Temple's inequality by Wick ordering in three dimensions

(a) A particle in three dimensions has H = −∇² + V with V = 2x²y² + x²z² + y⁴ + z⁴/10 + x² + 4y² + 4z² (ħ²/2m = 1). E₀ is its lowest energy. Enclose E₀ from the mean and variance of H in a Gaussian.
(b) As in (a), with V = 2x²y² + x²z² + y⁴ + z⁴/5 + x² + 4y² + 4z².
(c) As in (a), with V = 2x²y² + x²z² + y⁴ + z⁴ + x² + 4y² + 4z².

Bounds are rounded outwards (lower ones down, upper ones up), and energy variances are rounded up. Gaps and percentages come from the rounded numbers as printed.

(a) The ground state is unchanged by every reversal of coordinates that keeps V; let E₁ be the next such level. With V₀ = x² + 4y² + 4z²,
  V − V₀ = y⁴ + z⁴/10 + 2x²y² + x²z²
V₀'s first such excited state is the one that grows as x² times its Gaussian, at 1 + 2 + 2 + 2 + 2 = 9, so E₁ ≥ 9 = ρ. If E₁ ≥ ρ, then (H − E₀)(H − ρ) ≥ 0, so a state of mean energy η < ρ and variance σ² gives Temple's bounds η − σ²/(ρ − η) ≤ E₀ ≤ η.

If a Gaussian φ² gives x the variance α, the Wick powers :x²: = x² − α, :x³: = x³ − 3αx and :x⁴: = x⁴ − 6αx² + 3α² are orthogonal, with ⟨(:xⁿ:)²⟩ = n!αⁿ. Mixed powers are their products. In them, the constant term of Hφ/φ is η and the rest gives σ².

Take φ = e^(−x²/2 − 3y²/2 − z²), with variances (1/2, 1/6, 1/4). Then
  Hφ/φ = 2x²y² + x²z² + y⁴ + z⁴/10 − 5y² + 6
    = 2:x²y²: + :x²z²: + :y⁴: + (1/10):z⁴: + (7/12):x²: − 3:y²: + (13/20):z²: + 2669/480
  σ² = 2²(1/36) + (1/16) + (1/54) + (1/10)²(3/32) + (7/12)²(1/2) + 3²(1/18) + (13/20)²(1/8) ≤ 0.917
with 55% of that from :y²:. So η = 2669/480 and E₀ ≥ 2669/480 − 0.917/(9 − 2669/480) > 5.293.

Take φ = e^(−2x²/3 − 5y²/4 − 13z²/12), with variances (3/8, 1/5, 3/13). Then
  Hφ/φ = 2x²y² + x²z² + y⁴ + z⁴/10 − 7x²/9 − 9y²/4 − 25z²/36 + 6
    = 2:x²y²: + :x²z²: + :y⁴: + (1/10):z⁴: − (86/585):x²: − (3/10):y²: − (847/4680):z²: + 92453/16900
  σ² = 2²(9/400) + (81/2704) + (24/625) + (1/10)²(1944/28561) + (86/585)²(9/32) + (3/10)²(2/25) + (847/4680)²(18/169) ≤ 0.176
with 51% of that from :x²y²:. So η = 92453/16900 and E₀ ≥ 92453/16900 − 0.176/(9 − 92453/16900) > 5.420.

So 5.420 ≤ E₀ ≤ 5.471, a gap of 0.93% of the zero-point energy. Numerically (uncertified) E₀ ≈ 5.4586. On the same scale the lower bounds 5.293 and 5.420 miss it by 3.0% and 0.71%, and the upper bounds 5.561 and 5.471 by 1.9% and 0.23%.

(b) With V₀ = x² + 4y² + 4z²,
  V − V₀ = y⁴ + z⁴/5 + 2x²y² + x²z²
V₀'s first such excited state is the one that grows as x² times its Gaussian, at 1 + 2 + 2 + 2 + 2 = 9, so E₁ ≥ 9 = ρ.

Take φ = e^(−x²/2 − 3y²/2 − z²), with variances (1/2, 1/6, 1/4). Then
  Hφ/φ = 2x²y² + x²z² + y⁴ + z⁴/5 − 5y² + 6
    = 2:x²y²: + :x²z²: + :y⁴: + (1/5):z⁴: + (7/12):x²: − 3:y²: + (4/5):z²: + 1339/240
  σ² = 2²(1/36) + (1/16) + (1/54) + (1/5)²(3/32) + (7/12)²(1/2) + 3²(1/18) + (4/5)²(1/8) ≤ 0.947
with 53% of that from :y²:. So η = 1339/240 and E₀ ≥ 1339/240 − 0.947/(9 − 1339/240) > 5.302.

Take φ = e^(−5x²/8 − 5y²/4 − 9z²/8), with variances (2/5, 1/5, 2/9). Then
  Hφ/φ = 2x²y² + x²z² + y⁴ + z⁴/5 − 9x²/16 − 9y²/4 − 17z²/16 + 6
    = 2:x²y²: + :x²z²: + :y⁴: + (1/5):z⁴: + (43/720):x²: − (1/4):y²: − (19/48):z²: + 3704/675
  σ² = 2²(16/625) + (64/2025) + (24/625) + (1/5)²(128/2187) + (43/720)²(8/25) + (1/4)²(2/25) + (19/48)²(8/81) ≤ 0.197
with 52% of that from :x²y²:. So η = 3704/675 and E₀ ≥ 3704/675 − 0.197/(9 − 3704/675) > 5.431.

So 5.431 ≤ E₀ ≤ 5.488, a gap of 1.0% of the zero-point energy. Numerically (uncertified) E₀ ≈ 5.4749. On the same scale the lower bounds 5.302 and 5.431 miss it by 3.2% and 0.80%, and the upper bounds 5.580 and 5.488 by 1.9% and 0.24%.

(c) With V₀ = x² + 4y² + 4z²,
  V − V₀ = y⁴ + z⁴ + 2x²y² + x²z²
V₀'s first such excited state is the one that grows as x² times its Gaussian, at 1 + 2 + 2 + 2 + 2 = 9, so E₁ ≥ 9 = ρ.

Take φ = e^(−3x²/4 − 5y²/4 − 5z²/4), with variances (1/3, 1/5, 1/5). Then
  Hφ/φ = 2x²y² + x²z² + y⁴ + z⁴ − 5x²/4 − 9y²/4 − 9z²/4 + 13/2
    = 2:x²y²: + :x²z²: + :y⁴: + :z⁴: − (13/20):x²: − (23/60):y²: − (43/60):z²: + 1687/300
  σ² = 2²(4/225) + (4/225) + (24/625) + (24/625) + (13/20)²(2/9) + (23/60)²(2/25) + (43/60)²(2/25) ≤ 0.313
with 30% of that from :x²:. So η = 1687/300 and E₀ ≥ 1687/300 − 0.313/(9 − 1687/300) > 5.530.

Take φ = e^(−5x²/8 − 5y²/4 − 5z²/4), with variances (2/5, 1/5, 1/5). Then
  Hφ/φ = 2x²y² + x²z² + y⁴ + z⁴ − 9x²/16 − 9y²/4 − 9z²/4 + 25/4
    = 2:x²y²: + :x²z²: + :y⁴: + :z⁴: + (3/80):x²: − (1/4):y²: − (13/20):z²: + 1121/200
  σ² = 2²(16/625) + (16/625) + (24/625) + (24/625) + (3/80)²(8/25) + (1/4)²(2/25) + (13/20)²(2/25) ≤ 0.245
with 42% of that from :x²y²:. So η = 1121/200 and E₀ ≥ 1121/200 − 0.245/(9 − 1121/200) > 5.532.

So 5.532 ≤ E₀ ≤ 5.605, a gap of 1.3% of the zero-point energy. Numerically (uncertified) E₀ ≈ 5.5896. On the same scale the lower bounds 5.530 and 5.532 miss it by 1.1% and 1.0%, and the upper bounds 5.624 and 5.605 by 0.62% and 0.28%.